Dicke model of 2 qubits

N = 2 qubits with Pauli matrices X, Y, Z couple to an untruncated mode through q = a + a† and y = ΣXᵢ/√N. In units of a's quantum,
H = a†a + 0.25ΣZᵢ + 0.6qy.
Enclose the ground energy E over all spin sectors, and ⟨q²⟩.

Bounds are rounded outwards (lower ones down, upper ones up), and product states' energies are rounded up. Gaps come from the printed numbers.

With |A|² = A†A, a†a = |a − a†|²/4 + q²/4 − 1/2, so the commuting coordinates x = (q, y) have the potential xᵀKx/4, with K = [1, 1.2; 1.2, 0]. The qubits' splitting is Δ = 0.5. If their total spin were an oscillator (Holstein–Primakoff), the squared frequencies would be the eigenvalues of diag(1, 0.5)(K + diag(0, 0.5)), so z² − 1.25z − 0.47 = 0 and z ≈ −0.303, 1.55. A negative root means that ⟨X⟩ = 0 is unstable at large N, so there is no estimate. A product state with ⟨X⟩ = 0.938, and each mode in its best Gaussian state, gives E ≤ −0.8068. Ritz's method on 243 permutation-symmetric states about ⟨X⟩ = 0 gives E ≤ −0.8822, a gain of C ≈ 0.0754.

From below, subtract |A|²/4 for one operator A on each mode and each qubit, as if the ground state were a Gaussian in x.
For a: A = (a − a†) + 0.93q + 1.06y. Its commutator leaves (0.93 − 1)/2 = −0.035.
For a qubit: A = −icY + 1.22(X − y/√2) + (0.36q + 0.6y)/√2. Its own X has the weight 1.22 + (0.6 − 1.22)/2 = 0.91, so c = 0.5/0.91 ≈ 0.54945 makes the commutator supply 0.25Z. In the sum over the group, Σ(X − y/√N)² = N − y² and its cross terms cancel, so the group costs 2(c² + 1.22²)/4 ≤ 0.8952.
Let W's rows be the linear forms in x that end each A. What is left of K is
K + diag(0, 1.22²) − WᵀW = [0.0055, −0.0018; −0.0018, 0.0048].
That is positive semidefinite, with the nonzero pivots 0.0055, 0.0042, so E ≥ −0.035 − 0.8952 = −0.9302.

With more digits, and with parts of W left out:
restriction | lower bound | gap/C | time
no x in the mode's A (adiabatic) | −1.307 | 5.6 | 10 ms
W diagonal | −1.382 | 6.6 | 10 ms
no q in the qubits' A | −0.977 | 1.3 | 10 ms
no y in the mode's A | −1.221 | 4.5 | 10 ms
no restriction | −0.9218 | 0.53 | 10 ms

Re-optimized squares give H + 0.05q² ≥ −0.7828 and H − 0.05q² ≥ −1.1224. Subtracting E ≤ −0.8822 and dividing shows 1.988 ≤ ⟨q²⟩ ≤ 4.804 in the ground state, where a's vacuum has 1.

With one thing changed, and C taken afresh in each row:
change | product state's ⟨X⟩ | its energy | oscillator estimate | E | gap/C
mode–qubit couplings × 0.25 | 0 | −0.500000 | −0.515912 | [−0.515521, −0.515459] | 0.0040
× 0.5 | 0 | −0.5000 | −0.5831 | [−0.5694, −0.5677] | 0.025
× 0.75 | 0.787 | −0.559 | unstable | [−0.691, −0.677] | 0.12
× 1.5 | 0.988 | −1.658 | unstable | [−1.732, −1.671] | 4.7
× 2 | 0.996 | −2.9016 | unstable | [−2.9496, −2.9040] | 19
each N × 4 | 0.938 | −3.227 | unstable | [−3.318, −3.248] | 3.3
each N × 20 | 0.938 | −16.136 | unstable | [−16.218, −16.155] | 3.3